Bosons at fillings 1/2, 3/2 and 30 of the lowest Landau level, with V₀ = 1, V₂ = 1, V₄ = 0.1 and V₆ = 0.2

Spinless bosons on the infinite plane are confined to the lowest Landau level, with ν particles per flux quantum. A pair with relative angular momentum m costs Vₘ, with V₀ = 1, V₂ = 1, V₄ = 0.1 and V₆ = 0.2, and all others zero. We bound e, the least energy per particle, in this projected model.

Bounds are rounded outwards: lower ones down, and upper ones (the trial states' energies) up. Gaps and percentages come from the printed numbers.

The guiding centres Rⱼ have a structure factor s = ⟨|Σⱼ exp(ik·Rⱼ)|²⟩/N ≥ 0, averaged over angles and without the mean density's peak. Write x = k² and [f] = ∫s f exp(−x/2) dx. A particle has on average aₘ = 2ν − 2(−1)ᵐ + [Lₘ] ≥ 0 partners of relative angular momentum m, with Laguerre's Lₘ(x). The statistics make aₘ = 0 for odd m. With U = L₀ + L₂ + 0.1L₄ + 0.2L₆ = 23/10 − (18/5)x + (23/10)x² − (11/15)x³ + (31/240)x⁴ − (1/100)x⁵ + (1/3600)x⁶, e = ½ΣVₘaₘ = 2.3ν − 2.3 + [U]/2. Since s ≥ 0, any W ≤ U has [W] ≤ [U]. A certificate is a W whose moment the constraints bound from below. Interval arithmetic proves each inequality for all x > 0.

ν = 1/2.
W = −0.59L₁ + 0.645L₂ − 0.196L₃ − 0.04L₅ + 0.185L₆ = 0.004 − 1.022x + 2.432x²/2 − 3.104x³/6 + 2.575x⁴/24 − 1.07x⁵/120 + 0.185x⁶/720 ≤ U

x | 0.5 | 1 | 2 | 2.7 | 4 | 8 | 15.7
U | 0.9911 | 0.3861 | 0.1978 | 0.4500 | 1.731 | 19.44 | 144
W | −0.2612 | −0.2207 | 0.1331 | 0.4486 | 1.651 | 19.42 | 143

So [W] = 3.312 − 0.008ν + 0.645a₂ + 0.185a₆, and e ≥ −1.15 + 1.654 = 0.504.

ν = 3/2.
W = −0.46L₁ + 0.21L₂ − 0.08L₃ − 0.14L₅ = −0.47 + 0.98x − 1.43x²/2 + 1.48x³/6 − 0.7x⁴/24 + 0.14x⁵/120 ≤ U

x | 0.5 | 1 | 2.5 | 4 | 7 | 10 | 15.1
U | 0.991 | 0.386 | 0.353 | 1.731 | 13.01 | 32.41 | 105
W | −0.130 | 0.014 | 0.340 | 1.525 | 5.541 | 9.497 | 100

So [W] = 1.78 + 0.94ν + 0.21a₂, and e ≥ 1.15 + 1.595 = 2.745.

ν = 30.
W = −0.38L₁ + 0.04L₃ − 0.24L₅ = −0.58 + 1.46x − 2.28x²/2 + 2.36x³/6 − 1.2x⁴/24 + 0.24x⁵/120 ≤ U

x | 0.5 | 1 | 2 | 4 | 7 | 10 | 16.7
U | 0.991 | 0.386 | 0.198 | 1.731 | 13.01 | 32.41 | 251
W | −0.089 | 0.085 | 0.191 | 1.441 | 2.257 | −6.647 | 247

So [W] = 1.16 + 1.16ν, and e ≥ 66.7 + 17.98 = 84.68.

From above, a condensate with one vortex in each cell of area 2π has e = νΣU(G²) exp(−G²/2), over all reciprocal vectors. The triangular lattice's first shells, of six each, have G² = 4π/√3 times 1, 3 and 4, where U = 14.57, 3126 and 35620. The table sums all shells, unrounded, and its rectangular lattice is the best of 93 shapes tried. Laughlin's 1/p state has aₘ = 0 for m < p, so its energy is at most the largest that the constraints then allow.

State | ν = 1/2 | ν = 3/2 | ν = 30
triangular vortex lattice | 2.55 | 7.63 | 152.5
square vortex lattice | 2.23 | 6.67 | 133.4
rectangular vortex lattice, sides 1 : √4.25 | 1.69 | 5.07 | 101.3
Laughlin fluid | 3.05 (1/2) | – | –
domains of Laughlin's 1/2 and a vortex lattice | – | 5.72 (lattice at ν = 7/4) | –

Optimized lower bounds follow, first from the pair constraints up to a given m, and last with one group of them left out.

Constraints | ν = 1/2 | ν = 3/2 | ν = 30 | Time
m ≤ 6 | 0.50 | 2.82 | 85.1 | 0.02 s
m ≤ 7 | 0.50 | 2.82 | 85.1 | 0.02 s
m ≤ 11 | 0.52 | 3.44 | 91.1 | 0.02 s
m ≤ 15 | 0.52 | 3.44 | 91.5 | 0.04 s
m ≤ 19 | 0.52 | 3.45 | 91.5 | 0.05 s
m ≤ 19 without the statistics' zeros | 0 | 1.14 | 66.6 | –
m ≤ 19 without aₘ ≥ 0 | 0.02 | 3.10 | 90.9 | –

With gaps relative to the best trial energy:
At ν = 1/2, 0.52 ≤ e ≤ 1.69 (69%).
At ν = 3/2, 3.45 ≤ e ≤ 5.07 (32%).
At ν = 30, 91.5 ≤ e ≤ 101.3 (9.7%).

The first amplitudes at the relaxations' optima are uncertified, and 0 means under 0.0005.

m | 0 | 2 | 4 | 6
ν = 1/2: aₘ with pair constraints | 0.36 | 0 | 6.98 | 0
in the best trial state | 1.44 | 1.35 | 3.73 | 1.04
ν = 3/2: aₘ with pair constraints | 5.39 | 0 | 9.44 | 2.90
in the best trial state | 4.33 | 4.05 | 11.20 | 3.12
ν = 30: aₘ with pair constraints | 130.30 | 0 | 132.90 | 197.73
in the best trial state | 86.68 | 80.94 | 223.94 | 62.34